Exactly solvable pieces for the spin-3/2 Heisenberg model on the hexaboride net, J = (1, 1)

Spins 3/2 sit on the infinite hexaboride net (octahedra joined into a cubic array). Its 3D cell has six sites (A1 to A6), and A3(1,0,0) is A3 shifted by (1,0,0) cells. Each cell's 15 bonds form two symmetry classes:
class 1, J₁ = 1: A1–A2, A1–A4, A1–A5, A1–A6, A2–A3, A2–A4, A2–A6, A3–A4, A3–A5, A3–A6, A4–A5, A5–A6 (making octahedra)
class 2, J₂ = 1: A1–A3(1,0,0), A2–A5(0,−1,0), A4–A6(0,0,1) (making dimers)
H = Σ J Sᵢ·Sⱼ counts each bond once, with ħ = 1. Bound the ground-state energy per site, e.

Decimal bounds are rounded outwards (lower ones down, upper ones up). Gaps and percentages come from the printed numbers.

Let cₖ be the mean of ⟨S·S⟩ over class k. The classes have 2 and 1/2 bonds per site, so e = 2c₁ + (1/2)c₂. An operator inequality on a small piece, averaged over its symmetry copies, constrains c₁ and c₂ in any state. Minimizing e under such constraints gives a lower bound. A piece's sites are numbered as listed, and a sum of spins shares its letter with its quantum number.

Single bonds allow −15/4 ≤ c₁, c₂ ≤ 9/4, so e ≥ −75/8, with the optimum c = (−15/4, −15/4).

Stars.
(a) On the five-arm star {A1, A2, A4, A5, A6, A3(1,0,0)}, K = S₂+…+S₆ and T = S₁+K give S₁·K = (1/2)T(T+1) − (1/2)K(K+1) − 15/8, with minimum −51/4 at (K, T) = (15/2, 6) (next −45/4 at (13/2, 5), then −39/4 at (11/2, 4)). Its bonds 1–2, 1–3, 1–4, 1–5 (class 1) and 1–6 (class 2) give 4c₁ + c₂ ≥ −51/4, which the last optimum's −75/4 violates.
By (a), e = (1/2)(4c₁ + c₂) ≥ −51/8, now at c = (−9/4, −15/4).

Simplices.
(b) On the triangle {A1, A2, A6}, T = S₁+S₂+S₃ gives S₁·S₂ + S₁·S₃ + S₂·S₃ = (1/2)T(T+1) − 45/8, with minimum −21/4 at T = 1/2 (next −15/4 at 3/2, then −5/4 at 5/2). Its three bonds of class 1 give 3c₁ ≥ −21/4, which the last optimum's −27/4 violates.
By c₂ ≥ −15/4 and (b), e = (1/2)c₂ + (2/3)(3c₁) ≥ −15/8 − 7/2 = −43/8, now at c = (−7/4, −15/4).

Complete multipartite pieces.
(c) On the square pyramid {A1, A2, A5, A4, A6}, K = S₂+S₃, L = S₄+S₅ and T = S₁+K+L give S₁·K + S₁·L + K·L = (1/2)T(T+1) − (1/2)L(L+1) − (1/2)K(K+1) − 15/8, with minimum −27/2 at (K, L, T) = (3, 3, 1/2) (next −12 at (3, 3, 3/2)). Its eight bonds of class 1 give 8c₁ ≥ −27/2, which the last optimum's −14 violates.
By c₂ ≥ −15/4 and (c), e = (1/2)c₂ + (1/4)(8c₁) ≥ −15/8 − 27/8 = −21/4, now at c = (−27/16, −15/4).

Pieces with weighted inner bonds.
(d) On the 6-site piece {A1, A3(1,0,0), A2, A5, A4, A6}, K = S₃+S₄, L = S₅+S₆, M = K+L, N = S₂+M and T = S₁+N give 8S₁·N + 3K·L = 4T(T+1) − 4N(N+1) + (3/2)M(M+1) − (3/2)L(L+1) − (3/2)K(K+1) − 15, with minimum −84 at (K, L, M, N, T) = (3, 3, 3, 9/2, 3) and (3, 3, 4, 11/2, 4) (next −81 at (3, 3, 2, 7/2, 2) and (3, 3, 5, 13/2, 5)). Its bonds 1–3, 1–4, 1–5, 1–6, 3–5, 3–6, 4–5, 4–6 (class 1) and 1–2 (class 2), counted with their weights, give 44c₁ + 8c₂ ≥ −84, which the last optimum's −417/4 violates.
By c₂ ≥ −15/4 and (d), e = (3/22)c₂ + (1/22)(44c₁ + 8c₂) ≥ −45/88 − 42/11 = −381/88, now at c = (−27/22, −15/4).

Trial states give upper bounds.
Point the spins in a plane, with A1 at 0°, A2 at 120°, A3 at 0°, A4 at 240°, A5 at 120°, A6 at 240°, and turn them by 180°, 180° and 180° per cell along the three axes. Then c₁ = (9/4)cos 120° and c₂ = (9/4)cos 180°, so e ≤ −27/8 = −3.375.
Put A4, A5 and A6 down and A1, A2 and A3 up, reversing with each step along the first or third axis. Then 8 of 12 and 3 of 3 bonds are antiparallel, so c = (−3/4, −9/4) and e ≤ −21/8 = −2.625.
On each antiparallel bond, with i up and j down, now apply exp(−2iθ SˣᵢSʸⱼ), and write s = sin θ, u = cos θ. These gates commute, and a partner of spin S shortens a site's mean spin by u^(2S). Summing 2S over a site's partners gives m = 12 (A1, A3, A4, A6) and 9 (A2, A5). With g = uᵐ⁻¹, a gated bond's ⟨S·S⟩ is multiplied by gᵢgⱼ + s(gᵢ + gⱼ), and any other's by u^(2S) for each partner that its ends don't share:
  c₁ = (3/4)u⁹ − (3/4)u¹⁹ − (3/4)u²² − (3/4)su⁸ − (9/4)su¹¹
  c₂ = −(3/4)u¹⁶ − (3/2)u²² − (3/2)su⁸ − 3su¹¹
At s = 0.11, c ≈ (−0.9241, −2.4582) and e ≤ −3.0773.
Or isolate the octahedron {A1, A3, A2, A5, A4, A6}, repeated in every cell. Rotation-averaged ground states make all other bonds vanish. On {A1, A3, A2, A5, A4, A6}, K = S₁+S₂, L = S₃+S₄, M = S₅+S₆ and T = K+L+M give K·L + K·M + L·M = (1/2)T(T+1) − (1/2)M(M+1) − (1/2)L(L+1) − (1/2)K(K+1), with minimum −18 at (K, L, M, T) = (3, 3, 3, 0). So e ≤ (−18)/6 = −3.

Each row keeps the pieces above it, except in the last column. Gaps run from the exact fractions above to the −27/8 of the coplanar state, relative to its magnitude.
pieces added | inequalities kept for these pieces (the strongest for each left side) | e ≥ | gap | e ≥ from these and single bonds
single bonds | 4 | −9.3750 | 178% | −9.3750
stars | 5 | −6.3750 | 89% | −6.3750
simplices | 1 | −5.3750 | 59% | −5.3750
complete multipartite pieces | 1 | −5.2500 | 56% | −5.2500
pieces with weighted inner bonds | 29 | −4.3296 | 28% | −4.3296
Of the inequalities kept in all rows together, 32 aren't printed above, as no bound in the table needs them.

So −4.3296 ≤ e ≤ −3.3750. The coplanar state, with c = (−9/8, −9/4), leaves slack 3/2 in c₂ ≥ −15/4 and 33/2 in (d). Multiplied by 3/22 and 1/22, that is 21% and 79% of the gap of 21/22. With e ≤ −27/8, the inequalities above force −1.688 ≤ c₁ ≤ −0.750; c₂ ≤ 0.000.

Varying J₂ alone also uses:
  12c₁ ≥ −18, from weights 2 (1–2, 1–3, 1–4, 1–5) and 1 (2–4, 2–5, 3–4, 3–5) on the square pyramid {A1, A2, A5, A4, A6}
The bound is then a broken line:
J₂ | optimal c | e ≥
0 to 8/11 | (−3/2, −9/4) | −3 − (9/8)J₂
8/11 to 2 | (−27/22, −15/4) | −27/11 − (15/8)J₂